Quantum bond vibrations in an acyclic C₁₀H₁₂ skeleton

In a Su–Schrieffer–Heeger model without Coulomb terms, 10 π electrons in all, each of spin ½, move on 10 carbon atoms, bonded along 1–2–3–4–5–6–7–8–9, 5–10. The one-electron matrix h has −t on each of the 9 bonds, and each t is the coordinate of its own untruncated oscillator, with the potential (t − 1)²/κ and the quantum ω. In units of an unstrained bond's hopping, κ = 1 and ω = 0.05. Enclose the ground energy E, counted from the free oscillators' zero-point energy.

Bounds are rounded outwards (lower ones down, upper ones up), and both terms of a bond's energy are rounded so as to lower it. The tables' gaps come from the printed numbers.

At t = 1, det(x + h) = (x² − x − 1)(x² + x − 1)(x⁶ − 6x⁴ + 8x² − 1). The occupied Hückel levels are −2.029, −1.618, −1.321, −0.618, −0.373, which give −11.918. A Lewis structure that doubles 1–2, 3–4, 5–10, 6–7, 8–9, at t = 2, gives E ≤ −5·3 = −15.

At any geometry the electrons' energy is at least −tr|X|, with X = h − μ, and tr|X| ≤ tr(A + XA⁻¹X)/2 for every matrix A > 0. That is quadratic in the t's, so H lies above a set of softened harmonic oscillators. For μ = 0 and a diagonal A, each atom adds −A/2. A bond gains −ct², with c the mean of 1/A on its two atoms, and its ground energy is −c/(1 − κc) + (ω/2)(√(1 − κc) − 1).
A = 2.3, as in McClelland's bound, gives E ≥ −10·1.15 − 9(0.7693 + 0.0063) = −18.4804. Better, take A = 1.9 on the three atoms with one bond, 2.4 on the six atoms with two bonds and 2.9 on the one atom with three bonds:
two bonds of type 1–2: c = 215/456, 1 − κc = 241/456, energy −0.8922 − 0.0069
one bond of type 1–3: c = 240/551, 1 − κc = 311/551, energy −0.7718 − 0.0063
four bonds of type 2–2: c = 5/12, 1 − κc = 7/12, energy −0.7143 − 0.006
two bonds of type 2–3: c = 265/696, 1 − κc = 431/696, energy −0.6149 − 0.0054
So E ≥ −(3·1.9 + 6·2.4 + 1·2.9)/2 − 2·0.8991 − 1·0.7781 − 4·0.7203 − 2·0.6203 = −18.1981.

From above, relaxing the bonds to t = 1 + κp, with p the bond order, moves the levels to −3.21, −2.70, −2.23, −1.35, −0.96, at an elastic cost of 4.572. From the unrounded levels, that determinant gives E ≤ −16.346, and mixing in states with one phonon and one electron–hole pair gives E ≤ −16.359 (20 ms). The unrounded levels' HOMO–LUMO gap goes from 0.746 to 1.923. The tables give upper minus lower bound relative to the upper bound's gain over Hückel, here 4.441. The choice A = |X|, with μ at the Fermi level, makes the inequality exact at one geometry. At the relaxed one its diagonal is 1.81, 2.28, 2.15, 2.12, 2.54, 2.12, 2.15, 2.28, 1.81, 1.66. The first two rows are worked above, and each later bound is a separate certificate with a full matrix A.
A | E ≥ | gap
a number | −18.4804 | 48%
by number of bonds | −18.1981 | 41%
|X| with every t ≈ 1.65 | no bound: the oscillators are unstable | undefined
|X| at the relaxed geometry | −16.424 | 1.5%
optimized (6 ms) | −16.423 | 1.4%

At the relaxed geometry the comparison potential touches the true one and is convex, so for classical nuclei that geometry is the global minimum (to 10⁻⁶ in energy). The optimized A leaves frequencies of 0.51, 0.55, 0.57, 0.62, 0.65, 0.71, 0.76, 0.77, 0.79 times ω. Against the determinant it loses 0.077, 0.38% of that in the potential's minimum and 99.62% in zero-point energy, while the phonon admixture gains 0.013. Uncertified:
bonds | Hückel p | relaxed t | mean t in the lower bound
1–2, 8–9 | 0.87 | 1.94 | 1.93
2–3, 7–8 | 0.48 | 1.35 | 1.35
3–4, 6–7 | 0.80 | 1.89 | 1.88
4–5, 5–6 | 0.44 | 1.33 | 1.33
5–10 | 0.78 | 1.88 | 1.87

one change | range of relaxed t | E ≥, relaxed A | E ≥, optimized A | E ≤ | gap
ω = 0.03 | as above | −16.393 | −16.393 | −16.354 | 0.88%
ω = 0.3 | as above | −16.810 | −16.800 | −16.422 | 8.4%
ω = 0.5 | as above | −17.119 | −17.092 | −16.466 | 14%
ω = 1 | as above | −17.891 | −17.790 | −16.558 | 27%
κ = 0.1 | 1.04 to 1.09 | −12.3579 | −12.3579 | −12.3483 | 2.2%
κ = 0.2 | 1.08 to 1.18 | −12.801 | −12.800 | −12.781 | 2.2%
κ = 0.3 | 1.12 to 1.27 | −13.245 | −13.245 | −13.218 | 2.1%
κ = 1.2 | 1.37 to 2.13 | −17.351 | −17.351 | −17.280 | 1.3%
κ = 1.5 | 1.43 to 2.43 | −18.755 | −18.755 | −18.675 | 1.2%